Using the spin of an open shell in a 2-RDM bound: 5 electrons in 5 orbitals of the radical cation of ketenimine with its C1–H5 bond stretched to 1.45 Å

C₂H₃N⁺, the radical cation of ketenimine (SMILES C=C=N, with its heavy atoms numbered from the left), with its C1–H5 bond stretched from 1.08 to 1.45 Å. Bond lengths in Å: C1–H4 1.08. We keep 5 electrons in 5 localized ROHF/6-31G* orbitals of the doublet, and freeze the other 16. Filled in the mean field: 1 = σ(C1–H4), 2 = σ(C1–H5). Half filled: 3 = p(C1) − p(N). Empty: 4 = σ*(C1–H5), 5 = σ*(C1–H4).

H = Σ h_pq E_pq + ½ Σ (pq|rs)(E_pq E_rs − δ_qr E_ps), where E_pq = a_p†a_q + b_p†b_q, and a and b annihilate up and down electrons. Our bounds are for this finite model, defined by these rounded integrals, with h_pq = h_qp, (pq|rs) = (qp|rs) = (rs|pq) and all others zero. All energies are in millihartree.
h11 = −2847, h22 = −2547, h33 = −2281, h44 = −1969, h55 = −1884, h12 = −114, h14 = −30, h15 = −254, h24 = −322, h25 = −27, h45 = −25
(11|11) = 702, (11|22) = 387, (11|33) = 439, (11|44) = 368, (11|55) = 643, (22|22) = 580, (22|33) = 404, (22|44) = 556, (22|55) = 374, (33|33) = 479, (33|44) = 375, (33|55) = 413, (44|44) = 597, (44|55) = 356, (55|55) = 653
(12|12) = 17, (13|13) = 34, (14|14) = 17, (15|15) = 153, (23|23) = 28, (24|24) = 156, (25|25) = 17, (34|34) = 17, (35|35) = 20, (45|45) = 15
(11|12) = 9, (11|14) = −5, (11|15) = 17, (11|24) = 108, (11|25) = 26, (11|45) = 3, (22|12) = 25, (22|14) = 24, (22|15) = 84, (22|24) = 27, (22|25) = −4, (22|45) = −1, (33|12) = 8, (33|15) = 93, (33|24) = 105, (33|25) = −4, (33|45) = −12, (44|12) = 19, (44|14) = 21, (44|15) = 80, (44|24) = −36, (44|25) = −4, (44|45) = −2, (55|12) = 4, (55|14) = −5, (55|15) = −29, (55|24) = 103, (55|25) = 23, (55|45) = 1
(12|14) = 16, (12|15) = 13, (12|24) = 8, (12|25) = 12, (12|45) = 12, (13|23) = 14, (13|34) = 9, (13|35) = 23, (14|15) = 6, (14|24) = −1, (14|25) = 11, (14|45) = 12, (15|24) = 40, (15|25) = −9, (15|45) = −8, (23|34) = 20, (23|35) = 8, (24|25) = 1, (24|45) = −5, (25|45) = 14, (34|35) = 6

How cheaply can we narrow the window on the energy E of the lowest doublet, and how much comes from its spin alone? The variational 2-RDM (two-electron reduced density matrix) lower bound, or bootstrap, is a semidefinite program. Its unknowns are the one- and two-body moments (expectation values), and it minimizes ⟨H⟩ under conditions that the true state meets. The moments that it finds, the minimizer, need not be those of any state. They can be taken real, and averaged over spin rotations and the changes of orbitals' signs that leave H unchanged. For an open shell, averaging over rotations makes the program smaller but the bound weaker. We start with the sum rules ⟨N⟩ = 5, ⟨E_pq N⟩ = 5⟨E_pq⟩ and ⟨S²⟩ = ¾, and with ⟨O†O⟩ ≥ 0 for every O that removes two electrons (the P condition), adds two (Q) or moves one (G). Our plan from the start is to take the state with Sz = S in place of the average over rotations. In the first step we compare that with some cheap conditions, and then we set a target for the gap. At each later step we try further conditions, going on to larger ones, up to a limit, if none gains much. We shortlist them by their results, and from that list keep the cheapest that meets the target, or else the cheapest that gains at least nine tenths as much as the best.

For orbital 1, say, α1 = a1†a1, β1 = b1†b1, α1′ = 1 − α1, n1 = E11, m1 = 2 − n1, q1 = n1 − 1, S1 is its spin, and z1, s1 and d1 project on zero, single and double occupation. A configuration lists the number of electrons in each orbital. The upper bound comes from a trial state, here the lowest doublet eigenvector, at −8691.233. Its main configurations, with their weights rounded down, are 22100 96.2%, 20120 2.0%, 02102 0.70%, 21110 0.51%, 12101 0.15%, 11111 0.13%. Numbers are computed in floating point unless they are called proved. Proved bounds are rounded outwards. Unproved energies and gains can be off by 1 in their last digit, as we round them so that they add up. Working uses the printed numbers, an expectation value given without working uses the unrounded moments, and a 0 may be a small number rounded.

Step 1. P, Q and G give −8696.107, which leaves a gap of 4.874. We show a few of the moments, rounded, in units of 10⁻⁴. We mostly pick ones that differ a lot from the trial state's, or that a test below depends on.
moment | meaning | trial state | minimizer
z2 | σ(C1–H5) empty | 213 | 255
m1m2 | holes in σ(C1–H4) times holes in σ(C1–H5) | 25 | 122
m1n4 | holes in σ(C1–H4) times electrons in σ*(C1–H5) | 29 | 118
S1·S2 | spin correlation of σ(C1–H4) and σ(C1–H5) | −9 | 2
S2·S3 | spin correlation of σ(C1–H5) and orbital 3 | −12 | 52
E51 | an electron from σ(C1–H4) to σ*(C1–H4) | −55 | −66
E51² | a pair from σ(C1–H4) to σ*(C1–H4) | −1695 | −1820
Against the trial state, the minimizer changes the terms of H that move no electrons by +4.49. Among the others, it saves most on moving an electron from σ(C1–H4) to σ*(C1–H4) (−2.10), then a pair from σ(C1–H4) to σ*(C1–H4) (−1.92), then a pair from σ(C1–H5) to σ*(C1–H5) (−1.87).

In this step we search separately for inequalities that involve the total spin, and reserve up to two numbered tests for them, even if other kinds of test promise more. To find the other numbered tests, we scan thousands of simple inequalities and equations at the minimizer, and pick a few that it breaks, favouring short ones with a large estimated gain.

(1) Let T = S1 + S3 + S4 + S5, the spin of σ(C1–H4), orbital 3, σ*(C1–H5) and σ*(C1–H4), and R = S − T. They must couple to spin ½, so T·S = ½(S² + T² − R²) is 0 if T² = 0, and otherwise has these ranges: T² = ¾, −¼ to ¾; T² = 2, −½ to 1; T² = 15/4, −¾ to 5/4; T² = 6, −1 to 3/2. So T² − T·S ≥ 0.
⟨T·R⟩ = ⟨S1·S2 + S2·S3 + S2·S4 + S2·S5⟩ = 2 + 52 + (−1) + 0 = 53
With T·S = T² + T·R, ⟨T² − T·S⟩ = ⟨−T·R⟩ = −53, which is impossible. The trial state gives 15. Mixing in 53/68 ≈ 78% of the trial state would repair it, so alone it can close at most that much of the gap.

Erdahl's T2 condition is ⟨O†O + OO†⟩ ≥ 0 for any sum O of products of a creator followed by two annihilators. The three-body terms cancel.
(2) This tests the amplitude for moving an electron from σ(C1–H5) to σ*(C1–H5) with the T2 operators u = b2†a2b3, v = b2†a3b4 and w = a4†a2a3, writing (u,v) for ⟨u†v + vu†⟩.
(u,u) = ⟨α2β2′β3 + α2′β2β3′⟩ = ⟨½ m2 − z2 − ⅔ S2·S3⟩ = ½(519) − 255 − ⅔(52) ≈ −30, which is already impossible
(v,v) = ⟨β2′α3β4 + β2α3′β4′⟩ = ⟨½ − ¼ m2 − ½ q3 − ¼ n4 + ¼ m2q3 + ¼ m2n4 + ¼ q3n4 + ⅓ S2·S3 − ⅓ S2·S4 − ⅓ S3·S4⟩ = 5000 − ¼(519) − ½(6) − ¼(516) + ¼(32) + ¼(1015) + ¼(25) + ⅓(52) − ⅓(−1) − ⅓(−28) ≈ 5033
(w,w) = ⟨α2α3α4′ + α2′α3′α4⟩ = ⟨½ − ¼ m2 + ½ q3 − ¼ n4 − ¼ m2q3 + ¼ m2n4 − ¼ q3n4 + ⅓ S2·S3 − ⅓ S2·S4 − ⅓ S3·S4⟩ = 5000 − ¼(519) + ½(6) − ¼(516) − ¼(32) + ¼(1015) − ¼(25) + ⅓(52) − ⅓(−1) − ⅓(−28) ≈ 5011
(u,v) = ⟨a3†b4†b3a2⟩ = ⟨⅙ E42 + ⅙ E42q3 + ⅓ E32E43⟩ = ⅙(−245) + ⅙(2) + ⅓(−1079) ≈ −400
(u,w) = ⟨a4†b3†b2a3⟩ = ⟨⅙ E42 + ⅙ E42q3 + ⅓ E32E43⟩ = ⅙(−245) + ⅙(2) + ⅓(−1079) ≈ −400
(v,w) = ⟨−a4†b4†b2a2⟩ = ⟨−½ E42²⟩ = −½(−2989) = 1494.5
For O = 18u + v + w, (O,O) = 324(−30) + 5033 + 5011 + 36(−400) + 36(−400) + 2(1494.5) = −25487, which is impossible. The trial state gives 3530.

(3) W = S2·S5 − 3 S2·S3 vanishes unless σ(C1–H5) has an unpaired electron. If only orbital 5 has one too, W ≥ −¾, and if only 3 has, W ≥ −¾. If both have, W is −½ in the quartet and ½ ± ½√13 in the doublets. So, rounding down, W ≥ −(11/8) s2.
⟨(11/8) s2 + S2·S5 − 3 S2·S3⟩ = (11/8)(9) + 0 − 3(52) ≈ −144, which is impossible. The trial state gives 135. So alone it can close at most 144/279 ≈ 52% of the gap.

T1 is like T2, but for products of three annihilators. T2′ extends T2 by letting each of its two squares add its own single annihilators, on any of the same orbitals, to O. Braces limit O to some orbitals. Three sets in braces give the orbitals for each of O's three factors. Doublet or quartet limits O to that spin. We can ask that a few orbitals have a positive reduced density matrix, with only the electron numbers and spins that the other orbitals can complete. Its higher moments are new unknowns, shared with any other condition on those orbitals.
A condition's cost is its number of Lagrange multipliers: one for an equation or inequality, and r(r + 1)/2 for each spin block with r rows, which makes 1000 for P, Q and G. Its least eigenvalue is that of its matrix at the current minimizer, in the moments' units, with a row for each distinct product of operators. Its gain is the rise in the bound when we add it and solve again. A density matrix has a row for each allowed state. Higher moments are chosen to make the least eigenvalue as large as possible, even where kept conditions share them.
Instead of averaging over rotations, we can take the member |ψ⟩ of the multiplet with Sz = S. Its up and down moments are then separate unknowns, the sum rules say that N↑ − 3, N↓ − 2 and S₊ = Σ a_p†b_p annihilate it, and each block has one change in Sz instead of one spin.
To search for good orbitals for a type of condition, we estimate the gains of many choices, solve with up to three of the most promising, and list the best. Other candidates may just take the orbitals of a numbered test. In all we solve with 15 conditions, and list 10.
condition | cost | least eigenvalue | gain
(1) alone | 1 | – | 0.094
(3) alone | 1 | – | 0.078
(1) for every choice of orbitals | 5 | – | 0.125
(2) with any coefficients | 6 | −79 | 0.393
density matrix of {2,3,5} | 103 | −7.6 | 0.176
doublet T1 on {1,2,4,5} | 210 | −32 | 2.241
density matrices of {1,3,5}, {2,3,4} and {2,3,5} | 309 | −11 | 1.785
doublet T2 on {1,2,3,5}†{2,4}{2,4,5} | 528 | −102 | 1.797
T2′ on {1,2,5}†{1,2}{4,5} | 606 | −42 | 1.766
P, Q and G for Sz = S | 2795 | – | 3.649
Taking Sz = S gains most in this table, but we put a low cap on the others' cost. Adding all of T1 instead would gain 4.485 at a cost of 875. As planned, we take Sz = S from now on, and the gap falls to 1.225. We set a target of 0.15.

Step 2. The unit is now 10⁻⁵.
moment | meaning | trial state | minimizer
d5 | σ*(C1–H4) doubly occupied | 743 | 817
m1m2 | holes in σ(C1–H4) times holes in σ(C1–H5) | 248 | 627
α2 − β2 | spin density of σ(C1–H5) | 485 | 529
α3 − β3 | spin density of orbital 3 | 99117 | 99068
E51² | a pair from σ(C1–H4) to σ*(C1–H4) | −16947 | −17505

(4) In a doublet, the spins of σ(C1–H4) and σ*(C1–H4) are correlated equally along every axis, since 3 S1z S5z − S1·S5 has spin 2, which can't couple ½ to ½.
⟨3 S1z S5z − S1·S5⟩ = ⟨−½ α1′α5 + ½ β1′α5 + ½ α1′β5 + a1†b5†b1a5 − ½ β1′β5⟩ = −½(873) + ½(913) + ½(806) + 10 − ½(896) = −15, which is impossible.

(5) This tests the amplitude for moving an electron from σ(C1–H4) to σ*(C1–H4) with the T2 operators u = b5†a1a5 and v = b3†a3a5.
(u,u) = ⟨α1α5β5′ + α1′α5′β5⟩ = ⟨α5 − α1′α5 + α1′β5 − α5β5⟩ = 971 − 873 + 806 − 817 = 87
(v,v) = ⟨α3β3′α5 + α3′β3α5′⟩ = ⟨β3 − α3β3 + α3α5 − β3α5⟩ = 468 − 5 + 784 − 201 = 1046
(u,v) = ⟨−a3†b5†b3a1⟩ = 382
For O = 3u − v, (O,O) = 9(87) + 1046 − 6(382) = −463, which is impossible. The trial state gives 412.

Spin-resolved P, Q and G count only the part of O|ψ⟩ whose spin equals its Sz = M ≥ 0. With O′ = [S₊, O] and O″ = [S₊, O′], its squared norm is ⟨O†O⟩ − ⟨O′†O′⟩/(2M + 2) + ⟨O″†O″⟩/(2(2M + 2)(2M + 3)). The quadrupole sum rules say that all two-body operators of spin 2 have zero expectation in a doublet.
We solve with 14 conditions, and list 10.
condition | cost | least eigenvalue | gain
(5) with any coefficients | 3 | −46 | 0.038
quadrupole sum rules | 55 | – | 0.073
T1 on {1,2,5} | 92 | −69 | 0.099
T2 on {2,4}†{1,5}{1,5} | 116 | −116 | 0.149
density matrix of {1,4,5} | 205 | – | 0.352
density matrix of {1,3,5} | 205 | – | 0.112
T2′ on {3,5} | 216 | −14 | 0.002
spin-resolved P | 380 | −32 | 0.028
spin-resolved Q | 380 | −22 | 0.018
spin-resolved G | 1600 | −96 | 0.210
We keep the density matrix of {1,4,5}, and the gap falls to 0.873.

Step 3. The unit is now 10⁻⁴.
moment | meaning | trial state | minimizer
m1m2 | holes in σ(C1–H4) times holes in σ(C1–H5) | 25 | 64
n4n5 | electrons in σ*(C1–H5) times electrons in σ*(C1–H4) | 24 | 59
α3 − β3 | spin density of orbital 3 | 9912 | 9906
α4 − β4 | spin density of σ*(C1–H5) | 17 | 20
E41E52 | electrons from σ(C1–H4) to σ*(C1–H5) and from σ(C1–H5) to σ*(C1–H4) | −59 | −157

(6) In a doublet, the spins of σ(C1–H4) and orbital 3 are correlated equally along every axis, since S1·S3 − 3 S1z S3z has spin 2, which can't couple ½ to ½.
⟨S1·S3 − 3 S1z S3z⟩ = ⟨½ α1′α3 − ½ β1′α3 − ½ α1′β3 − a1†b3†b1a3 + ½ β1′β3⟩ = ½(78) − ½(86) − ½(14) − 5 + ½(19) = −6.5, which is impossible.

(7) This tests the amplitude for moving two electrons from σ(C1–H4) and σ*(C1–H5) to σ(C1–H5) and σ*(C1–H4) with the T2 operators u = a4†a1a5, v = b4†a1b5, w = b2†a1b1 and x = β3a1.
(u,u) = ⟨α1α4′α5 + α1′α4α5′⟩ = ⟨α5 + α1′α4 − α1′α5 − α4α5⟩ = 98 + 14 − 86 − 18 = 8
(v,v) = ⟨α1β4′β5 + α1′β4β5′⟩ = ⟨β5 + α1′β4 − α1′β5 − β4β5⟩ = 91 + 11 − 80 − 9 = 13
(w,w) = ⟨α1β1β2′ + α1′β1′β2⟩ = ⟨β2′ + α1′β1′ − α1′β2′ − β1′β2′⟩ = 277 + 81 − 23 − 25 = 310
(x,x) = ⟨α1β3 + α1′β3⟩ = ⟨β3⟩ = 48
(u,v) = ⟨a4†b5†b4a5⟩ = 4
(u,w) = ⟨a5†b2†b1a4⟩ = −55
(u,x) = ⟨−a5†a4β3⟩ = −7
(v,w) = ⟨b2†b5†b4b1⟩ = −70
(v,x) = ⟨−b5†b4β3⟩ = −2
(w,x) = ⟨−b2†b1β3⟩ = 3
For O = 6u + 6v + 2w + x, (O,O) = 36(8) + 36(13) + 4(310) + 48 + 72(4) + 24(−55) + 12(−7) + 24(−70) + 12(−2) + 4(3) = −764, which is impossible. The trial state gives 476. So alone it can close at most 764/1240 ≈ 62% of the gap.

We solve with 12 conditions, and list 9.
condition | cost | least eigenvalue | gain
(7) alone | 1 | – | 0.122
quadrupole sum rules | 55 | – | 0.124
T1 on {1,2,5} | 92 | −4.5 | 0.042
T2 on {2,4,5}†{1}{1,5} | 168 | −12 | 0.167
density matrix of {2,4,5} | 205 | – | 0.193
spin-resolved P | 380 | −2.7 | 0.020
spin-resolved Q | 380 | −3.2 | 0.030
density matrices of {1,2,5}, {1,3,5} and {2,4,5} | 615 | – | 0.372
spin-resolved G | 1600 | −13 | 0.210
The last addition has raised the gain of the quadrupole sum rules from 0.073 to 0.124. We keep the density matrices of {1,2,5}, {1,3,5} and {2,4,5}, and the gap falls to 0.501.

Step 4. The unit is now 10⁻⁵.
moment | meaning | trial state | minimizer
m1m2 | holes in σ(C1–H4) times holes in σ(C1–H5) | 248 | 488
m2q3 | holes in σ(C1–H5) times excess electrons in orbital 3 | 0 | 21
α2 − β2 | spin density of σ(C1–H5) | 485 | 501
α3 − β3 | spin density of orbital 3 | 99117 | 99089
E51E42 | electrons from σ(C1–H4) to σ*(C1–H4) and from σ(C1–H5) to σ*(C1–H5) | −6130 | −6876
Against the trial state, the minimizer changes the terms of H that move no electrons by +0.95. Among the others, it saves most on moving two electrons from σ(C1–H4) and σ(C1–H5) to σ*(C1–H5) and σ*(C1–H4) (−0.70), then a pair from σ(C1–H4) to σ*(C1–H4) (−0.33), then a pair from σ(C1–H5) to σ*(C1–H5) (−0.22).

(8) X = α3 + β3 − β2′ takes integer values, so X(X − 1) ≥ 0.
⟨½X(X − 1)⟩ = ⟨β2′ − β2′α3 − β2′β3 + α3β3⟩ = 2759 − 2386 − 389 + 10 = −6, which is impossible. The trial state gives 0.

(9) This tests the amplitude for moving two electrons from σ(C1–H4) and σ*(C1–H5) to σ(C1–H5) and σ*(C1–H4) with the T2′ operators u = a2†a1b5, v = b2†b1b5, w = a4†a5b5 and x = α1′b5.
(u,u) = ⟨α1α2′β5 + α1′α2β5′⟩ = ⟨α1′ − α1′α2′ − α1′β5 + α2′β5⟩ = 865 − 61 − 776 + 92 = 120
(v,v) = ⟨β1β2′β5 + β1′β2β5′⟩ = ⟨β1′ − β1′β2′ − β1′β5 + β2′β5⟩ = 1006 − 157 − 865 + 125 = 109
(w,w) = ⟨α4′α5β5 + α4α5′β5′⟩ = ⟨α4 − α4α5 − α4β5 + α5β5⟩ = 2591 − 145 − 128 + 781 = 3099
(x,x) = ⟨α1′β5 + α1′β5′⟩ = ⟨α1′⟩ = 865
(u,v) = ⟨a1†b2†b1a2⟩ = 51
(u,w) = ⟨a2†a5†a4a1⟩ = −608
(u,x) = ⟨a2†a1β5⟩ = 59
(v,w) = ⟨a5†b2†b1a4⟩ = −516
(v,x) = ⟨b2†b1α1′⟩ = 45
(w,x) = ⟨a5†a4α1′⟩ = 28
For O = 6u + 5v + 2w − x, (O,O) = 36(120) + 25(109) + 4(3099) + 865 + 60(51) + 24(−608) − 12(59) + 20(−516) − 10(45) − 4(28) = −2816, which is impossible. The trial state gives 4058.

We solve with 12 conditions, and list 9.
condition | cost | least eigenvalue | gain
(8) alone | 1 | – | 0.001
(9) with any coefficients | 10 | −45 | 0.042
density matrix of {2,3} | 26 | – | 0.001
quadrupole sum rules | 55 | – | 0.099
T1 on {1,2,4} | 92 | −40 | 0.022
spin-resolved P | 380 | −19 | 0.011
spin-resolved Q | 380 | −40 | 0.032
T2 on {1,5}†{2,4}{2,4,5} | 548 | −88 | 0.160
spin-resolved G | 1600 | −112 | 0.108
We keep T2 on {1,5}†{2,4}{2,4,5}, and the gap falls to 0.341.

Step 5.
moment | meaning | trial state | minimizer
m1m2 | holes in σ(C1–H4) times holes in σ(C1–H5) | 248 | 347
α2 − β2 | spin density of σ(C1–H5) | 485 | 507
α3 − β3 | spin density of orbital 3 | 99117 | 99083
E54q3 | an electron from σ*(C1–H5) to σ*(C1–H4), times excess electrons in orbital 3 | 0 | 35
E51E42 | electrons from σ(C1–H4) to σ*(C1–H4) and from σ(C1–H5) to σ*(C1–H5) | −6130 | −6490

(10) In a doublet, the spins of σ(C1–H4) and σ(C1–H5) are correlated equally along every axis, since S1·S2 − 3 S1z S2z has spin 2, which can't couple ½ to ½.
⟨S1·S2 − 3 S1z S2z⟩ = ⟨−½ α1′α2′ + ½ β1′α2′ + ½ α1′β2′ − a1†b2†b1a2 − ½ β1′β2′⟩ = −½(30) + ½(101) + ½(113) − 58 − ½(102) = −17, which is impossible.

(11) This tests the amplitude for moving an electron from σ*(C1–H5) to σ*(C1–H4) with the T2′ operators u = b4†a3b3, v = b5†a3b3, w = α3′a4 and x = β3a4.
(u,u) = ⟨α3β3β4′ + α3′β3′β4⟩ = ⟨β4 + α3β3 − α3β4 − β3β4⟩ = 2412 + 17 − 2381 − 38 = 10
(v,v) = ⟨α3β3β5′ + α3′β3′β5⟩ = ⟨β5 + α3β3 − α3β5 − β3β5⟩ = 877 + 17 − 849 − 36 = 9
(w,w) = ⟨α3′α4 + α3′α4′⟩ = ⟨1 − α3⟩ = 100000 − 99550 = 450
(x,x) = ⟨β3α4 + β3α4′⟩ = ⟨β3⟩ = 466
(u,v) = ⟨b5†b4 − b5†b4α3 − b5†b4β3⟩ = 101 − 113 − 11 = −23
(u,w) = ⟨−a4†b4†b3a3⟩ = 8
(u,x) = ⟨a4†b4†b3a3⟩ = −8
(v,w) = ⟨−a4†b5†b3a3⟩ = 14
(v,x) = ⟨a4†b5†b3a3⟩ = −14
(w,x) = ⟨β3 − α3β3⟩ = 466 − 17 = 449
For O = 2u + 2v − w + x, (O,O) = 4(10) + 4(9) + 450 + 466 + 8(−23) − 4(8) + 4(−8) − 4(14) + 4(−14) − 2(449) = −266, which is impossible. The trial state gives 0.

We solve with 18 conditions, and list 12.
condition | cost | least eigenvalue | gain
T2 on {1,2,4,5}†{3}{3} | 20 | −36 | 0.020
quadrupole sum rules | 55 | – | 0.046
T1 on {1,2,4} | 92 | −29 | 0.017
density matrix of {1,2,3} | 205 | – | 0.018
T2′ on {3,4,5}†{3}{3,4} | 354 | −23 | 0.007
spin-resolved P | 380 | −13 | 0.005
spin-resolved Q | 380 | −17 | 0.013
T1 on {1,2,4,5} | 620 | −88 | 0.265
density matrices of {1,2,3}, {1,2,4}, {2,3,5} and {3,4,5} | 820 | – | 0.067
T2′ on {3}†{2,4,5}{1,2,4,5} | 1034 | −58 | 0.081
T2 on {1,2,4,5}†{3}{2,4,5} | 1488 | −51 | 0.087
spin-resolved G | 1600 | −27 | 0.028
We keep T1 on {1,2,4,5}, and the gap falls to 0.076.

That meets the target. All three spin-resolved conditions and the quadrupole sum rules, in place of our additions, would leave 0.946. Leaving out each addition in turn would lose 0.004, 0.012, 0.000 and 0.265. So the density matrices of {1,2,5}, {1,3,5} and {2,4,5}, the costliest that the target can spare, could now be dropped, which would save 615 and leave a gap of 0.088. For comparison, P, Q and G for Sz = S would leave 0.055 with all of T1 at a cost of 2660, or 0.004 with all of T2′ at a cost of 36960.

For the conditions that we kept, the Lagrange multipliers write H as a constant plus terms with nonnegative expectation values (a sum-of-squares certificate, too long to print). Rounding them and the trial state, checking in exact arithmetic and rounding the result outwards proves −8691.310 ≤ E ≤ −8691.232.
Evaluating the certificate in the trial state shows where the remaining gap is, rounded so as to add up: 0.003 in P, 0.007 in Q, 0.057 in G, 0.001 in the density matrix of {1,4,5}, 0.002 in the density matrices of {1,2,5}, {1,3,5} and {2,4,5} and 0.006 in T1 on {1,2,4,5}. The other condition has under 0.001.